Quantum free energy of scalar vibrations on a two-dimensional net with coordination 4 and 6 at T = 1/2

The infinite net has sites A, B and C in each cell (r₁,r₂). The bonds are A–A(1,0), A–B, A–B(1,0), A–C, A–C(0,−1), B–B(1,0), B–C, B–C(−1,0) and their translates, where a bare letter means cell 0. Each site has one displacement u, with mass 1 on A, B and 2 on C. Bonds have energy ½κ(u − u′)², with κ = 1 on every bond. With ħ and Boltzmann's constant 1, bound W, the excess of the quantum over the classical free energy per mode.

Bounds are rounded outwards (lower ones down, upper ones up), and the gaps between them come from the printed numbers.

W is the mean of g = T ln(sinh y/y), y = √x, over the eigenvalues x = ω² of D, the matrix of force constants with each row divided by the mass of its site. As a sum of T ln(1 + x/ν²) over Matsubara frequencies ν, g(x) has derivatives of alternating sign. The absolute entries of D map the site weights (4, 4, 1) to (42, 42, 10), at most 21/2 times as much, so x ≤ 21/2.

Each of the two sites A and B has two springs to mass 2 and four springs to mass 1, so Dᵢᵢ = 6 and (D²)ᵢᵢ = 6² + 2×1/2 + 4×1 = 41.
Site C has four springs to mass 1, so Dᵢᵢ = 2 and (D²)ᵢᵢ = 2² + 4×1/2 = 6.

For k = 0, 1, …, the moments mₖ = ⟨xᵏ⟩ begin 1, 14/3, 88/3, 611/3, 4430/3, 10973, 497447/6, 7610813/12. The means of (21/2 − x)xᵏ begin 35/6, 59/3, 313/3, 3971/6, 4532, 96926/3.

A Gauss, Radau or Lobatto rule replaces the spectrum by a few weighted nodes with the same moments up to order K, fixing none, one or both ends of x's range as nodes. The others are the roots of a polynomial that is orthogonal under the weight which vanishes at those ends. The rule integrates a Hermite interpolant of g, whose remainder has one sign, so rules with a node at 0 give lower bounds and the others upper bounds.
K = 1: Lobatto gives (5/9) g(0) + (4/9) g(21/2), so W ≥ 0.304.
   Gauss gives g(14/3), so W ≤ 0.342.
K = 2: Radau gives (17/66) g(0) + (49/66) g(44/7), so W ≥ 0.3297.
   Radau gives 0.8183 g(118/35) + (272/1497) g(21/2) ≈ 0.2085 + 0.1245, so W ≤ 0.3330.
K = 3: Lobatto gives 0.2025 g(0) + 0.71361 g(313/59) + (360/4291) g(21/2) ≈ 0 + 0.273227 + 0.057469, so W ≥ 0.33069.
   Gauss, from the roots of 68x² − 601x + 810, gives 0.455152 g(1.65926) + 0.544848 g(7.17898) ≈ 0.059780 + 0.271312, so W ≤ 0.33110.
K = 4: Radau, from the roots of 810x² − 8252x + 16519, gives 0.107129 g(0) + 0.421285 g(2.73729) + 0.471586 g(7.45036) ≈ 0 + 0.088597 + 0.242393, so W ≥ 0.330990.
   Radau, from the roots of 7986x² − 65117x + 76702, gives 0.40713 g(1.4280) + 0.566981 g(6.72590) + 0.0258884 g(21/2) ≈ 0.046331 + 0.266963 + 0.017734, so W ≤ 0.331028.
K = 5: Lobatto, from the roots of 76702x² − 722810x + 1253351, gives 0.08347 g(0) + 0.394731 g(2.29094) + 0.5097490 g(7.132674) + 0.0120465 g(21/2) ≈ 0 + 0.0703196 + 0.2524317 + 0.0082519, so W ≥ 0.331003.
   Gauss, from the roots of 5309x³ − 70972x² + 257511x − 201139, gives 0.312302 g(1.07286) + 0.310879 g(4.57265) + 0.37682 g(7.7227) ≈ 0.026986 + 0.104331 + 0.199692, so W ≤ 0.331009.

Gaps are relative to the last row's midpoint, W ≈ 0.331.
K | W ≥ | W ≤ | gap/W
6 | 0.33100693 | 0.33100756 | 0.00019%
7 | 0.331007101 | 0.331007189 | 2.7×10⁻⁵%
These rules and 20 exact moments took 0.06 s. The Wigner–Kirkwood series begins 7/18 − 11/135 + 611/17010 − 443/22680 ≈ 0.3238. At K = 6, knowing only x ≤ 21 gives W ≤ 0.33100791, and having no ceiling W ≤ 0.33100860, which multiply the gap by 1.6 and 2.7.

Doubling the mass of every A changes the moments to 1, 11/3, 113/6, 679/6, 5915/8, …, and K = 7 then gives 0.266841411 ≤ W′ ≤ 0.266841488. The reduced isotopic partition-function ratio r per A has ln r = 3(W − W′)/T, so 0.38499367 ≤ ln r ≤ 0.38499467, where Bigeleisen and Mayer's first-order formula gives 0.500.